Casimir inequalities for a spin-(½, 1, ½, 1) Heisenberg strip with four sites and two triangles per cell

Each cell n ∈ ℤ has spins aₙ, bₙ, cₙ and dₙ of lengths ½, 1, ½ and 1 (ħ = 1), and

H = Σₙ [aₙ·bₙ + aₙ·dₙ + bₙ·cₙ + cₙ·dₙ + aₙ·cₙ + cₙ·aₙ₊₁].

Bound the ground-state energy per cell, e, in exact rationals by adding angular momenta.

Bounds and percentage ranges are rounded outwards (lower ends down, upper ends up), but a fraction's decimal after ≈ is rounded to the nearest. The gap and percentages come from the printed bounds.

Averaged over n, let x = ⟨aₙ·bₙ + aₙ·dₙ + bₙ·cₙ + cₙ·dₙ⟩/4, y = ⟨aₙ·cₙ⟩ and z = ⟨cₙ·aₙ₊₁⟩, so that e = 4x + y + z. A block here is two groups of spins, with one coupling inside each and one between them. The pairs in a group of total length A add up to [A(A + 1) − Σs(s + 1)]/2, and groups of lengths A ≥ B have a scalar product in [−B(A + 1), AB]. A block's lowest level, averaged over its images under the lattice's symmetries, is a linear inequality on the means, and a linear program combines these.

Single bonds give x ≥ −1, y ≥ −3/4 and z ≥ −3/4, so e ≥ −4 − 3/4 − 3/4 = −11/2 = −5.5.

Blocks of three spins:
- c₁·(b₁ + d₁) ≥ −½×(2 + 1), so x ≥ −3/4 (the last optimum had −1).
- With a₁ + c₁ of length 0 or 1, b₁·(a₁ + c₁) + 2 a₁·c₁ is at least 0 − 3/2 = −3/2 or −2 + 1/2 = −3/2, so x + y ≥ −3/4 (was −7/4).
- c₁·(d₁ + a₂) ≥ −½×(3/2 + 1), so x + z ≥ −5/4 (was −7/4).
Then e = 2x + (x + y) + (x + z) ≥ −3/2 − 3/4 − 5/4 = −7/2 = −3.5. An optimal point is x = −3/4, y = 0, z = −1/2.

Blocks of four spins:
- With a₁ + c₁ of length 0 or 1, (a₁ + c₁)·(b₁ + d₁) + 3 a₁·c₁ is at least 0 − 9/4 = −9/4 or −3 + 3/4 = −9/4, so 4x + 3y ≥ −9/4 (was −3).
- c₁·(b₁ + d₁ + a₂) ≥ −½×(5/2 + 1), so 2x + z ≥ −7/4 (was −2).
Then e = (2/3)x + (1/3)(4x + 3y) + (2x + z) ≥ −1/2 − 3/4 − 7/4 = −3. An optimal point is x = −3/4, y = 1/4, z = −1/4. Such blocks of five or six gain nothing in x, y and z alone.

All two-group blocks of up to six among seven consecutive spins (ordered a₁, b₁, c₁, d₁, a₂, …), with 13 unknowns, stay at −3.

From above, take products of blocks in which two groups at full length are coupled to their least total spin. The projection theorem gives the moments, and a bond between blocks has their product. Periods of 1 and 2 cells were searched.
- Single spins, repeated every two cells: point a₁, c₁, b₂, d₂ up and b₁, d₁, a₂, c₂ down. Then x = −1/2, y = 1/4 and z = −1/4, so e ≤ −2.
- Pairs, repeated every two cells: couple b₁ with a₁ to total spin ½, pointing up, so that ⟨a₁·b₁⟩ = −1, ⟨bᶻ₁⟩ = 2/3 and ⟨aᶻ₁⟩ = −1/6; likewise d₁ with c₁, pointing up; likewise b₂ with a₂, pointing down; likewise d₂ with c₂, pointing down. Then x = (−4×1 − 4×1/9)/8 = −5/9, y = 1/36 and z = −1/36, so e ≤ −20/9 ≈ −2.2222.
- Up to five spins, repeated every two cells: couple b₁ + d₁ (spin 2) with a₁ + c₁ (spin 1) to total spin 1, pointing up, so that, for example, ⟨a₁·b₁⟩ = −3/4, ⟨bᶻ₁⟩ = 3/4 and ⟨aᶻ₁⟩ = −1/4; likewise b₂ + d₂ with a₂ + c₂, pointing down. Then x = −3/4, y = 1/4 and z = −1/16, so e ≤ −45/16 = −2.8125.

Numerically, locally translation-invariant density matrices on 9 spins certify e ≥ −2.922 (2 s for the best cluster tried), and a matrix-product state of bond dimension 32 certifies e ≤ −2.903 (2 s). The gap between the rational bounds −3 and −45/16 is 0.188, about 6.5% of |e| ≈ 2.903. By the numerical bounds, the rational lower bound's own error is 41 to 52% of that gap.

The matrix-product state has x = −0.7295, y = 0.2375 and z = −0.2232 (uncertified). Its excess over −3 is the sum of each inequality's slack times its multiplier:

inequality | slack | multiplier | product
x ≥ −3/4 | 0.0205 | 2/3 | 0.0137
4x + 3y ≥ −9/4 | 0.0445 | 1/3 | 0.0148
2x + z ≥ −7/4 | 0.0678 | 1 | 0.0678

These products, from the rounded means, add up to 0.0963.

With coupling J on the z bonds, e = 4x + y + Jz. The inequalities above give:

J | optimal x, y, z | e ≥
0 to 4/3 | −3/4, 1/4, −1/4 | −11/4 − (1/4)J
4/3 to 4 | −1/2, −1/12, −3/4 | −25/12 − (3/4)J